Relaxation rate of a birth–death process with mate-limited reproduction

A count n = 0, 1, 2, … rises by one at rate b(n) = 0.5(n + 1)/(n + 2) + 4n²/(n + 5) (saturable gain + mate-limited reproduction) and falls by one at rate d(n) = 0.02n(n − 1)(n − 2) + 2 min(n, 6) (three-body loss + service). Bound the generator's gap Δ, with no cut-off on n.

Bounds are rounded outwards (lower ones down, upper ones up), and the constant B in Hardy's inequality is rounded up. Percentages come from the printed bounds.

For any observable f, the differences f(n+1) − f(n) decay under a tridiagonal matrix whose row n is −d(n), a(n) = b(n) + d(n+1), −b(n+1). Constants drop out, so its lowest level is Δ. A positive trial vector with successive ratios v(n) gives Chen's Barta-type bound Δ ≥ inf κ(n), κ = a(n) − d(n)/v(n−1) − b(n+1)v(n).
With v = 1, κ = (3n⁶ + 45n⁵ + 25n⁴ − 2825n³ − 13333n² − 19015n − 6750)/[50(n + 5)(n + 6)(n + 2)(n + 3)] for n ≥ 6, and runs 1.25, 19/56, −0.119, −0.268, −0.181, 0.100, −1.45, −0.845, −0.0951, …. Its least value is at n = 6, and gives no bound.

From π(n+1)/π(n) = b(n)/d(n+1), the equilibrium π runs 0.830, 0.104, 0.026, 0.011, 0.0065, 0.0044, 0.0032, 0.0026, 0.0024, 0.0022, …, with median 0. Hardy's inequality gives Δ ≥ 1/(4B), where B is the largest product of a tail's probability and the resistance Σ1/(πb) between it and the median. From the unrounded π, the largest is 0.0146 × 113 for n ≥ 7. So Δ ≥ 1/(4 × 1.65) ≥ 0.151.

To force κ ≥ x, take p(n) = b(n+1)v(n) from the pivots p(n) = a(n) − x − b(n)d(n)/p(n−1). Long values of b, d and a are shown to five digits, but used unrounded:
n | b | d | a | p at x = 0.37, rounded down | at 0.371, up
0 | 0.25 | 0 | 2.25 | 1.88 | 1.879
1 | 1 | 2 | 5 | 3.5661 | 3.5647
2 | 149/56 | 4 | 8.7807 | 5.4262 | 5.4241
3 | 4.9 | 6.12 | 13.38 | 7.4834 | 7.4804
4 | 271/36 | 8.48 | 3371/180 | 9.8274 | 9.8231
5 | 73/7 | 11.2 | 869/35 | 12.573 | 12.568
6 | 2381/176 | 14.4 | 29.728 | 13.864 | 13.858
7 | 151/9 | 16.2 | 7987/225 | 15.523 | 15.514
8 | 5237/260 | 18.72 | 42.222 | 17.561 | 17.547
9 | 1817/77 | 22.08 | 49.997 | 19.957 | 19.933
10 | 27.125 | 26.4 | 58.925 | 22.672 | 22.629
11 | 1597/52 | 31.8 | 69.112 | 25.665 | 25.583
12 | 34.347 | 38.4 | 80.667 | 28.907 | 28.742
13 | 1711/45 | 46.32 | 93.702 | 32.406 | 32.056
14 | 41.732 | 55.68 | 108.33 | 36.258 | 35.475
15 | 773/17 | 66.6 | 10597/85 | 40.778 | 38.935
16 | 49.234 | 79.2 | 142.83 | 46.84 | 42.314
17 | 53.019 | 93.6 | 162.94 | 56.621 | 45.289
18 | 56.823 | 109.92 | 185.10 | 74.421 | 46.819
19 | 849/14 | 128.28 | 14661/70 | – | 42.916
20 | 2837/44 | 148.8 | 236.08 | – | 12.149
21 | 68.324 | 171.6 | 265.12 | – | −700.3
As p(18) ≥ b(19), continue with v = 1. Then κ(19 + j) − 0.37 ≥ (6j⁶ + 774j⁵ + 41053j⁴ + 1142726j³ + 17544321j² + 140193320j + 452268000)/[100(j + 24)(j + 25)(j + 21)(j + 22)] ≥ 0, so Δ ≥ 0.37. The pivot −700.3 shows that a finite block has a level at or below 0.371, so Δ ≤ 0.371.

The same two tests, with x optimized:
pivots kept | tail v | Δ ≥ | Δ ≤ | width over the best upper bound | seconds
3 | 1 | none | 1.35 | – | 0.2
7 | 1 | none | 0.766 | – | 0.3
10 | 1 | none | 0.528 | – | 0.3
14 | 1 | 0.345 | 0.394 | 13% | 0.3
17 | 1 | 0.3691 | 0.3735 | 1.2% | 0.3
21 | 1 | 0.370674 | 0.370747 | 0.020% | 0.3
24 | 1 | 0.370690 | 0.370693 | <0.001% | 0.3

So 0.370690 ≤ Δ ≤ 0.370693, a width of under 0.001% of the upper bound. Hardy reaches 41% of that bound. The test function n has ⟨b⟩/Var n ≈ 0.974/2.04, about 1.29 times that bound (uncertified).